Bazley's projection for a perturbed oscillator in three dimensions

(a) A particle in three dimensions has H = −∇² + V with V = V₀ + P, V₀ = 4r² and P = 12/(r² + 1)² (ħ²/2m = 1). E₀ is its lowest energy. Bound E₀ from below using only matrix elements of 1/P.
(b) A particle in three dimensions has H = −∇² + V with V = V₀ + P, V₀ = r²/4 and P = 6r⁴/5 (ħ²/2m = 1). E₀ is its lowest energy with angular momentum ℓ = 1. The rest is as in (a).
(c) A particle in three dimensions has H = −∇² + V with V = V₀ + P, V₀ = r²/4 and P = 6r⁴/5 (ħ²/2m = 1). E₀ is its lowest energy with angular momentum ℓ = 2. The rest is as in (a).

Bounds are rounded outwards (lower ones down, upper ones up). Gaps and percentages come from the rounded numbers as printed.

(a) The ground state has no node, so work among radial states. Here ∇²ψ = ψ″ + 2ψ′/r, with weight r².

With V₀ alone the levels are eₙ = 2(4n + 3), so E₀ ≥ 6. As P > 0, Cauchy–Schwarz gives P ≥ Σ|φᵢ⟩(M⁻¹)ᵢⱼ⟨φⱼ| over the first few eigenfunctions, with Mᵢⱼ = (φᵢ, φⱼ/P). This leaves all other levels unmoved. Here 1/P = r⁴/12 + r²/6 + 1/12. In units of ‖φ₀‖², integrals are averages over e^(−2r²), with ⟨rⁿ⁺²⟩/⟨rⁿ⟩ = (n + 3)/4.

Start with φ₀ = e^(−r²):
  M₀₀ = ⟨1/12 + r²/6 + r⁴/12⟩ = 1/12 + 1/8 + 5/64 = 55/192
The lowest level moves to 6 + 192/55 = 522/55, which is under e₁ = 14 and so bounds E₀.

Add φ₁ = (1 − 4r²/3)e^(−r²), of energy 14 and squared norm 2/3:
  M₀₁ = ⟨1/12 + r²/18 − 5r⁴/36 − r⁶/9⟩ = 1/12 + 1/24 − 25/192 − 35/192 = −3/16
  M₁₁ = ⟨1/12 − r²/18 − 23r⁴/108 + 2r⁶/27 + 4r⁸/27⟩ = 1/12 − 1/24 − 115/576 + 35/288 + 35/64 = 49/96
On this span the operator is diag(e) + M⁻¹diag(‖φ‖²) = [[21690/2047, 2304/2047], [3456/2047, 32178/2047]]. Its characteristic equation 2047E² − 53868E + 337068 = 0 has no root below 10.248, which is under e₂ = 22 and so bounds E₀.

Upper bound. Take ψ = (1 + r²)φ with φ = e^(−r²), where the prefactor cancels the denominator of P. Averaging over the normalized φ², ⟨rⁿ⁺²⟩/⟨rⁿ⟩ = (n + 3)/4, so ⟨r²⟩ = 3/4, ⟨r⁴⟩ = 15/16 and ⟨r⁶⟩ = 105/64. Then
  norm = ⟨r⁴ + 2r² + 1⟩ = 15/16 + 3/2 + 1 = 55/16
  kinetic = ⟨4r⁶⟩ = 105/16
  potential = ⟨4r⁶ + 8r⁴ + 4r² + 12⟩ = 105/16 + 15/2 + 3 + 12 = 465/16
and E₀ ≤ (105/16 + 465/16)/(55/16) = 114/11 < 10.364.

So 10.248 ≤ E₀ ≤ 10.364, a gap of 2.7% of the shift that P causes (4.35). Numerically (uncertified) E₀ ≈ 10.3460. On the same scale the lower bounds 6.000, 9.490 and 10.248 miss it by 100%, 20% and 2.3%, and the upper by 0.41%.

(b) Writing ψ = rYf(r), with Y a spherical harmonic, makes f a radial function in 5 dimensions, with ∇²f = f″ + 4f′/r and weight r⁴.

With V₀ alone the levels are eₙ = (1/2)(4n + 5), so E₀ ≥ 5/2. Here 1/P = 5/(6r⁴). In units of ‖φ₀‖², integrals are averages over e^(−r²/2), with ⟨rⁿ⁺²⟩/⟨rⁿ⟩ = n + 5.

Start with φ₀ = e^(−r²/4):
  M₀₀ = ⟨5/(6r⁴)⟩ = 5/18
The lowest level moves to 5/2 + 18/5 = 61/10, but e₁ = 9/2 stays put and caps the bound.

Add φ₁ = (1 − r²/5)e^(−r²/4), of energy 9/2 and squared norm 2/5:
  M₀₁ = ⟨5/(6r⁴) − 1/(6r²)⟩ = 5/18 − 1/18 = 2/9
  M₁₁ = ⟨5/(6r⁴) − 1/(3r²) + 1/30⟩ = 5/18 − 1/9 + 1/30 = 1/5
On this span the operator is diag(e) + M⁻¹diag(‖φ‖²) = [[349/10, −72/5], [−36, 45/2]]. Its characteristic equation 20E² − 1148E + 5337 = 0 has no root below 5.1, which is under e₂ = 13/2 and so bounds E₀.

Add φ₂ = (1 − 2r²/5 + r⁴/35)e^(−r²/4), of energy 13/2 and squared norm 8/35:
  M₀₂ = ⟨5/(6r⁴) − 1/(3r²) + 1/42⟩ = 5/18 − 1/9 + 1/42 = 4/21
  M₁₂ = ⟨5/(6r⁴) − 1/(2r²) + 19/210 − r²/210⟩ = 5/18 − 1/6 + 19/210 − 1/42 = 8/45
  M₂₂ = ⟨5/(6r⁴) − 2/(3r²) + 19/105 − 2r²/105 + r⁴/1470⟩ = 5/18 − 2/9 + 19/105 − 2/21 + 1/42 = 52/315
On this span the operator is diag(e) + M⁻¹diag(‖φ‖²) = [[89/2, −168/5, 48/5], [−84, 237/2, −48], [42, −84, 97/2]]. Its characteristic equation 40E³ − 8460E² + 236846E − 1085529 = 0 has no root below 5.72, which is under e₃ = 17/2 and so bounds E₀.

Upper bound. Take f = φ = e^(−r²). Averaging over the normalized φ², ⟨rⁿ⁺²⟩/⟨rⁿ⟩ = (n + 5)/4, so ⟨r²⟩ = 5/4 and ⟨r⁴⟩ = 35/16. Then
  norm = 1
  kinetic = ⟨4r²⟩ = 5
  potential = ⟨6r⁴/5 + r²/4⟩ = 21/8 + 5/16 = 47/16
and E₀ ≤ (5 + 47/16) = 127/16 < 7.94.

So 5.72 ≤ E₀ ≤ 7.94, a gap of 41% of the shift that P causes (5.36). Numerically (uncertified) E₀ ≈ 7.864. On the same scale the lower bounds 2.50, 4.50, 5.10 and 5.72 miss it by 100%, 63%, 52% and 40%, and the upper by 1.4%.

(c) Writing ψ = r²Yf(r), with Y a spherical harmonic, makes f a radial function in 7 dimensions, with ∇²f = f″ + 6f′/r and weight r⁶.

With V₀ alone the levels are eₙ = (1/2)(4n + 7), so E₀ ≥ 7/2. Here 1/P = 5/(6r⁴). In units of ‖φ₀‖², integrals are averages over e^(−r²/2), with ⟨rⁿ⁺²⟩/⟨rⁿ⟩ = n + 7.

Start with φ₀ = e^(−r²/4):
  M₀₀ = ⟨5/(6r⁴)⟩ = 1/18
The lowest level moves to 7/2 + 18 = 43/2, but e₁ = 11/2 stays put and caps the bound.

Add φ₁ = (1 − r²/7)e^(−r²/4), of energy 11/2 and squared norm 2/7:
  M₀₁ = ⟨5/(6r⁴) − 5/(42r²)⟩ = 1/18 − 1/42 = 2/63
  M₁₁ = ⟨5/(6r⁴) − 5/(21r²) + 5/294⟩ = 1/18 − 1/21 + 5/294 = 11/441
On this span the operator is diag(e) + M⁻¹diag(‖φ‖²) = [[139/2, −24], [−84, 95/2]]. Its characteristic equation 4E² − 468E + 5141 = 0 has no root below 12.27, but e₂ = 15/2 stays put and caps the bound.

Add φ₂ = (1 − 2r²/7 + r⁴/63)e^(−r²/4), of energy 15/2 and squared norm 8/63:
  M₀₂ = ⟨5/(6r⁴) − 5/(21r²) + 5/378⟩ = 1/18 − 1/21 + 5/378 = 4/189
  M₁₂ = ⟨5/(6r⁴) − 5/(14r²) + 125/2646 − 5r²/2646⟩ = 1/18 − 1/14 + 125/2646 − 5/378 = 8/441
  M₂₂ = ⟨5/(6r⁴) − 10/(21r²) + 125/1323 − 10r²/1323 + 5r⁴/23814⟩ = 1/18 − 2/21 + 125/1323 − 10/189 + 5/378 = 20/1323
On this span the operator is diag(e) + M⁻¹diag(‖φ‖²) = [[791/10, −216/5, 48/5], [−756/5, 1819/10, −336/5], [378/5, −756/5, 831/10]]. Its characteristic equation 40E³ − 13764E² + 746366E − 6243531 = 0 has no root below 10.24, but e₃ = 19/2 stays put and caps the bound.

Upper bound. Take f = (1 + r²)φ with φ = e^(−3r²/2). Averaging over the normalized φ², ⟨rⁿ⁺²⟩/⟨rⁿ⟩ = (n + 7)/6, so ⟨r²⟩ = 7/6, ⟨r⁴⟩ = 7/4, ⟨r⁶⟩ = 77/24 and ⟨r⁸⟩ = 1001/144. Then
  norm = ⟨r⁴ + 2r² + 1⟩ = 7/4 + 7/3 + 1 = 61/12
  kinetic = ⟨9r⁶ + 6r⁴ + r²⟩ = 231/8 + 21/2 + 7/6 = 973/24
  potential = ⟨6r⁸/5 + 53r⁶/20 + 17r⁴/10 + r²/4⟩ = 1001/120 + 4081/480 + 119/40 + 7/24 = 9653/480
and E₀ ≤ (973/24 + 9653/480)/(61/12) = 29113/2440 < 11.932.

So 9.500 ≤ E₀ ≤ 11.932, a gap of 29% of the shift that P causes (8.42). Numerically (uncertified) E₀ ≈ 11.9204. On the same scale the lower bounds 3.500, 5.500, 7.500 and 9.500 miss it by 100%, 76%, 52% and 29%, and the upper by 0.14%.